Ground state of 18 particles with the Coulomb repulsion 1/r in a 2D harmonic trap

18 identical classical particles move in 2 dimensions, each with the energy U = ρ²/2 at distance ρ from the centre. Each of the 153 pairs adds v = 1/r, with r the straight-line distance. Enclose the lowest energy E₀ over all configurations.

Bounds, including the cost of any other n, are rounded outwards (lower ones down, upper ones up). Gaps come from the printed bounds.

The tangent in r² at r = 2.63 gives v ≥ 0.57034 − 0.027486r² (rounded outwards). As Σ_pairs r² ≤ 18 Σρ², each particle is left with U − 0.494748ρ² ≥ 0, and E₀ ≥ 87.2. A regular 18-gon at ρ = 2.05 has the distances 0.712, 1.402, 2.05, 2.635, 3.141, 3.551, 3.853, 4.038, 4.1. Unrounded, they give v = 1.4046, 0.71312, 0.48780, 0.37944, 0.31839, 0.28163, 0.25956, 0.24767, 0.24390, with U = 2.10125, so E₀ ≤ 113.68.

The best of 600 numerical descents (one mirror line), with its particles grouped by ρ, and with distances and energies from the unrounded positions:
particles | ρ | azimuths φ (°) | nearest r | ΣU | Σv within
1 | 0.004 | 32 | 1.207 | 7×10⁻⁶ | 0
6 | 1.21 to 1.22 | 32 93 153 212 271 331 | 1.2 | 4.4298 | 9.0240
11 | 2.28 to 2.41 | 0 32 65 98 130 163 195 229 261 295 327 | 1.2 to 1.31 | 30.3730 | 20.6605
Pairs between rows add 4.9376 (1 with 2), 4.6841 (1 with 3), 30.2994 (2 with 3). The total, verified and rounded up, gives E₀ ≤ 104.409.

Let K(x, x′) = Σ_m K_m(ρ, ρ′) cos m(φ − φ′). If each K_m is a positive semidefinite form in a few functions of ρ, then Σ_ij K, with i = j included, is a sum of squares. Subtracting it and sharing the one-body terms among the pairs gives E₀ ≥ 153 min [v − 2K(x, x′) + W(x) + W(x′)] with W = [U − K(x, x)]/17. With functions adapted to the trial configuration above, a semidefinite program picks K at sampled positions, and the minimum is then bounded rigorously on small cells, and far out by the growth of U. Its dual, the relaxed optimum, is a pair distribution that no configuration need have. The table gives its (uncertified) particle count and mean ρ in zones cut midway between the rows above. Gaps are relative to 18a|v′(a)| = 15.0, with a = 1.20 the median nearest distance.
functions for m = 0, 1, … | relaxed optimum | lower bound | gap | seconds
3 2 1 1 | 0.06 at 0.23, 6.54 at 1.15, 11.4 at 2.13 | 98.85 | 37% | 5.1
4 3 2 2 1 1 | 0.84 at 0.12, 3.3 at 0.98, 13.86 at 2.1 | 102.64 | 12% | 6.7
5 4 3 3 2 2 2 1 1 1 | 0.57 at 0.35, 5.55 at 1.08, 11.88 at 2.28 | 104.058 | 2.3% | 7.6
7 6 5 5 4 4 3 3 2 2 2 1 1 1 | 1 at 0.02, 6.09 at 1.23, 10.91 at 2.35 | 104.384 | 0.17% | 13
9 8 7 7 6 6 5 5 5 4 4 3 3 2 2 2 2 1 1 1 | 1 at ≈0, 5.98 at 1.22, 11.02 at 2.35 | 104.392 | 0.11% | 18

A harmonic costs nothing on a thin ring where its own sum vanishes. On the trial's largest row, the unrounded angles give Σ_ij cos m(φ − φ′) = 0.002, 4×10⁻⁶, 1×10⁻⁶, 0.0004, 0.05, 0.06, 0.0004, 3×10⁻⁶, 0.0003, 0.23, 119.99, 0.36, 1×10⁻⁶, 0.0001 for m = 1 to 14. Most of the best kernel's gap of 0.017 is lost in passing from sampled positions to whole cells.

The number n of particles with ρ < 0.625 is 1 in the trial and 1 in the best kernel's relaxed optimum. Once n is fixed, pairs with two, one or no particles there can have separate minima. For n = 1 a new kernel gives 17 × 0.682301 + 136 × 0.682304 ≥ 104.392. One more kernel is made for n = 0 and one for n = 2 to 18 together (46 s in all), and each n takes the best bound from any kernel, the earlier ones included:
n | E, at least
0 | 104.532
1 | 104.392
2 | 104.497
3 | 104.616
4 to 18 | 104.730
Every ground state thus has n = 1, and any other n costs at least 0.088 more. In all, 104.392 ≤ E₀ ≤ 104.409, a gap of 0.11% against the tangent's 115%.